Consistent marginals for the spin-(3/2, ½, ½) Heisenberg distorted diamond chain

Each cell n ∈ ℤ has spins aₙ, bₙ and cₙ of lengths 3/2, ½ and ½ (ħ = 1), and

H = Σₙ [−aₙ·bₙ − cₙ·aₙ₊₁ + 0.5 bₙ·cₙ + 2 (aₙ·cₙ + bₙ·aₙ₊₁)].

Bound the ground-state energy per cell, e, by requiring a cluster's density matrix to look translation invariant.

Gaps and percentages come from the printed, rounded numbers, unless stated otherwise.

On the consecutive sites a₁, b₁, c₁, a₂, b₂, c₂, a₃ (written a₁…a₃), sharing each term equally among its copies gives

K = −(1/2) (a₁·b₁ + a₂·b₂ + c₁·a₂ + c₂·a₃) + (1/4) (b₁·c₁ + b₂·c₂) + a₁·c₁ + a₂·c₂ + b₁·a₂ + b₂·a₃,

whose translates add up to H. The lowest sectors of K begin at −5.825 for total spin ½ (29 multiplets), −6.08212 for 3/2 (46) and −5.475 for 5/2 (45). So e ≥ −6.0822 (bounds are verified and rounded outwards). Averaged over translations, the true state has the same reduced density matrix (marginal) on a₁…a₂ and a₂…a₃, and minimizing ⟨K⟩ under that condition raises the bound to −6.0638. To see what matters, each row below requires one more operator to have the same mean on all its copies in the cluster. Each was picked for its gain and simplicity, from up to 13 tried at that step. Any last rows that gained almost nothing are left out.

operator | copies' means in the previous optimal density matrix | e ≥ | part of the full gain so far | lost if only this row is dropped (from unrounded values)
aₙ·cₙ | −1.204, −1.165 | −6.0766 | 30% | 14%
bₙ·aₙ₊₁ | −1.155, −1.208 | −6.0658 | 89% | 14%
{bₙ·aₙ, aₙ·aₙ₊₁} (anticommutator) | −3.845, −3.830 | −6.0658 | 89% | 4%
{aₙ·aₙ₊₁, aₙ₊₁·cₙ} (anticommutator) | −3.823, −3.852 | −6.0655 | 91% | 4%
{aₙ·aₙ₊₁, aₙ₊₁·bₙ} (anticommutator) | 4.892, 4.881 | −6.0655 | 91% | 3%
{cₙ·aₙ, aₙ·aₙ₊₁} (anticommutator) | 4.875, 4.897 | −6.0650 | 93% | 3%

The multipliers of these conditions add terms that cancel between translates. Rounded, they give the certificate

K′ = −0.5 a₁·b₁ − 0.5 a₂·b₂ − 0.5 c₁·a₂ − 0.5 c₂·a₃ + 0.25 b₁·c₁ + 0.25 b₂·c₂ + 0.34 a₁·c₁ + 1.66 a₂·c₂ + 1.66 b₁·a₂ + 0.34 b₂·a₃ − 0.08 {b₁·a₁, a₁·a₂} + 0.08 {b₂·a₂, a₂·a₃} + 0.08 {a₁·a₂, a₂·c₁} − 0.08 {a₂·a₃, a₃·c₂} + 0.04 {a₁·a₂, a₂·b₁} − 0.04 {a₂·a₃, a₃·b₂} − 0.04 {c₁·a₁, a₁·a₂} + 0.04 {c₂·a₂, a₂·a₃}.

The lowest sectors of K′ begin at −5.836 for total spin ½, −6.0651 for 3/2 and −5.499 for 5/2. So e ≥ −6.0651. The last row's −6.0650 uses the multipliers before rounding, and the full −6.0638 uses all the conditions, in separate certificates.

Matrix-product states of bond dimension χ give e ≤ −5.286 (χ = 2), −5.890 (χ = 4), −5.948 (χ = 8), −5.962 (χ = 16) and −5.964 (χ = 32). The best product state found has −4.625, so the correlation energy is about 1.339. The table's three lower bounds impose no condition, equal means for the terms of H, and equal marginals. The gap from the third to −5.964 is given relative to the correlation energy.

best cluster tried of each length | states | no condition | terms of H | marginals | gap | time
a₁…a₂ | 64 | −6.440 | −6.440 | −6.440 | 36% | 0.3 s
b₁…c₂ | 64 | −6.238 | −6.238 | −6.238 | 20% | 0.05 s
a₁…c₂ | 256 | −6.251 | −6.238 | −6.238 | 20% | 0.1 s
a₁…a₃ | 1024 | −6.0822 | −6.0656 | −6.0638 | 7.5% | 0.4 s
a₁…b₃ | 2048 | −6.096 | −6.0652 | −6.047 | 6.2% | 0.7 s
c₁…b₄ | 4096 | −6.117 | −6.065 | −6.037 | 5.5% | 2 s

Hence −6.037 ≤ e ≤ −5.964. The lower bound comes from the marginals on c₁…b₄, by a separate certificate that is not printed. On c₁…b₄, operators outside H close 28% of the gap left at −6.065.

uncertified mean (a selection) | optimum on 7 spins | on 9 | trial state
aₙ·bₙ | 0.609 | 0.599 | 0.576
cₙ·aₙ₊₁ | 0.609 | 0.599 | 0.576
bₙ·cₙ | −0.229 | −0.231 | −0.226
aₙ·cₙ | −1.183 | −1.181 | −1.175
bₙ·aₙ₊₁ | −1.183 | −1.181 | −1.175
{bₙ·aₙ, aₙ·aₙ₊₁} | −3.829 | −3.770 | −3.642
{aₙ·aₙ₊₁, aₙ₊₁·cₙ} | −3.829 | −3.770 | −3.642
{aₙ·aₙ₊₁, aₙ₊₁·bₙ} | 4.889 | 4.727 | 4.265

The optimum has entropy 2.00 bits on a₁…a₃ but 2.52 on a₁…a₂, a drop that no translation-invariant state can have. On c₁…b₄ the drop is 0.67 bits.

With coefficient g on O = aₙ·cₙ + bₙ·aₙ₊₁, equal marginals within c₁…b₄ and freshly optimized trial states with χ ≤ 16 give:

g | e ≥ | e ≤ | product state | gap | ⟨O⟩ at the optimum | in the trial state
0.5 | −2.654 | −2.619 | −2.375 | 14% | −2.081 | −2.032
1 | −3.733 | −3.679 | −3.125 | 9.7% | −2.224 | −2.192
2 | −6.037 | −5.962 | −4.625 | 5.6% | −2.362 | −2.349
3 | −8.432 | −8.347 | −6.125 | 3.8% | −2.419 | −2.414
4 | −10.867 | −10.778 | −7.625 | 2.8% | −2.448 | −2.445